Landau levels with both Rashba and Dresselhaus coupling

An electron in the continuum plane has H = ½π² + 0.2(σ_xπ_y − σ_yπ_x) + ½(σ_xπ_x − σ_yπ_y) − ½σ_z, with π = p + (−y, x) for a field B = 2, Pauli matrices σ and ħ = m = e = 1. With n the Landau index, the parity (−1)ⁿσ_z is conserved. Enclose E, the lowest Landau level of parity −1.

Bounds, including intermediate ones, are rounded outwards (lower ones down, upper ones up). Relative gaps and percentages come from the printed numbers.

The state (n, σ_z) has energy 2(n + ½) − ½σ_z. The Rashba term joins (n, ↑) to (n + 1, ↓), with the squared element 2·2·0.2²(n + 1) = 0.16(n + 1). The Dresselhaus term joins (n, ↓) to (n + 1, ↑), with (n + 1). The sector is a chain with energies aᵢ and bonds bᵢ from i to i + 1:
i | n, spin | aᵢ | bᵢ²
0 | 0, ↓ | 1.5 | 1
1 | 1, ↑ | 2.5 | 0.32
2 | 2, ↓ | 5.5 | 3
3 | 3, ↑ | 6.5 | 0.64
4 | 4, ↓ | 9.5 | 5
5 | 5, ↑ | 10.5 | 0.96
6 | 6, ↓ | 13.5 | 7
7 | 7, ↑ | 14.5 | 1.28

Completing the square on the lowering operator leaves 1 − 0.5 − 0.08 = 0.42 for ↑ and 1 + 0.5 − 0.5 = 1 for ↓, so H ≥ 0.42.

Cutting the chain gives upper bounds. For lower bounds, Cauchy–Schwarz trades each bond b of the tail for shifts −w and −b²/w of its two sites. If the tail then stays above ε, there are at most as many levels below ε as negative pivots dᵢ = aᵢ − ε − bᵢ²/dᵢ₊₁.

Keep 3 sites, with w alternating between 0.54 and 0.08 from b₂ on. Site 3 becomes 6.5 − 0.08 − 3/0.54 ≥ 0.8644, and site 4 becomes 9.5 − 0.54 − 0.64/0.08 ≥ 0.9600. Every two sites these rise by 0.30 and 0. At ε = 0.8598:
  d₂ = 4.6402 − 0.54 ≈ 4.1002
  d₁ = 1.6402 − 0.32/4.1002 ≈ 1.562155
  d₀ = 0.6402 − 1/1.562155 ≈ 0.000059
With no negative pivots, E ≥ 0.8598. The plain cut at ε = 0.8625 has
  d₂ = 4.6375
  d₁ = 1.6375 − 0.32/4.6375 ≈ 1.568497
  d₀ = 0.6375 − 1/1.568497 ≈ −0.000053
With one negative pivot, E ≤ 0.8625.

Keep 6 sites, with w alternating between 0.08 and 0.52 from b₅ on. Site 6 becomes 13.5 − 0.52 − 0.96/0.08 ≥ 0.980000000, and site 7 becomes 14.5 − 0.08 − 7/0.52 ≥ 0.958461538. Every two sites these rise by 0 and 0.15. At ε = 0.859844459:
  d₅ = 9.640155541 − 0.08 ≈ 9.560156
  d₄ = 8.640155541 − 5/9.560156 ≈ 8.1171515
  d₃ = 5.640155541 − 0.64/8.1171515 ≈ 5.561310148
  d₂ = 4.640155541 − 3/5.561310148 ≈ 4.1007143086
  d₁ = 1.640155541 − 0.32/4.1007143086 ≈ 1.56212035593
  d₀ = 0.640155541 − 1/1.56212035593 ≈ 0.00000000100
With no negative pivots, E ≥ 0.859844459. The plain cut at ε = 0.859844483 has
  d₅ = 9.640155517
  d₄ = 8.640155517 − 5/9.64016 ≈ 8.121492
  d₃ = 5.640155517 − 0.64/8.121492 ≈ 5.56135226
  d₂ = 4.640155517 − 3/5.56135226 ≈ 4.10071837
  d₁ = 1.640155517 − 0.32/4.10071837 ≈ 1.5621204092
  d₀ = 0.640155517 − 1/1.5621204092 ≈ −0.0000000012
With one negative pivot, E ≤ 0.859844483.

In exact arithmetic, with gaps relative to the cyclotron energy 2:
sites | first w | lower | upper | relative gap | seconds
1 | 0.65 | 0.84 | 1.51 | 0.34 | 0.03
2 | 0.08 | 0.859 | 0.882 | 0.012 | 0.04
3 | 0.54 | 0.8598 | 0.8625 | 0.0014 | 0.04
4 | 0.08 | 0.859843 | 0.859886 | 2.2e-5 | 0.03
5 | 0.53 | 0.8598444 | 0.8598471 | 1.4e-6 | 0.03
6 | 0.08 | 0.859844459 | 0.859844483 | 1.2e-8 | 0.03

The eigenstate's weights on sites 0 to 5 are about 0.7050, 0.2889, 0.0055, 5.3e-4, 5.2e-6 and 2.8e-7 (uncertified). They give ⟨σ_z⟩ ≈ −0.421. Second-order perturbation theory from site 0 gives 1.5 − 1/1 ≈ 0.500, which is below the best lower bound by 18% of 2.

The first three levels of each parity:
parity | level | lower | upper
+1 | 1 | 0.43752 | 0.43753
+1 | 2 | 2.51309 | 2.51310
+1 | 3 | 5.21485 | 5.21486
−1 | 1 | 0.85984 | 0.85985
−1 | 2 | 2.98037 | 2.98038
−1 | 3 | 4.27959 | 4.27960
The ground level has parity +1, and the first gap lies between 0.42231 and 0.42233, against 1 without spin–orbit coupling.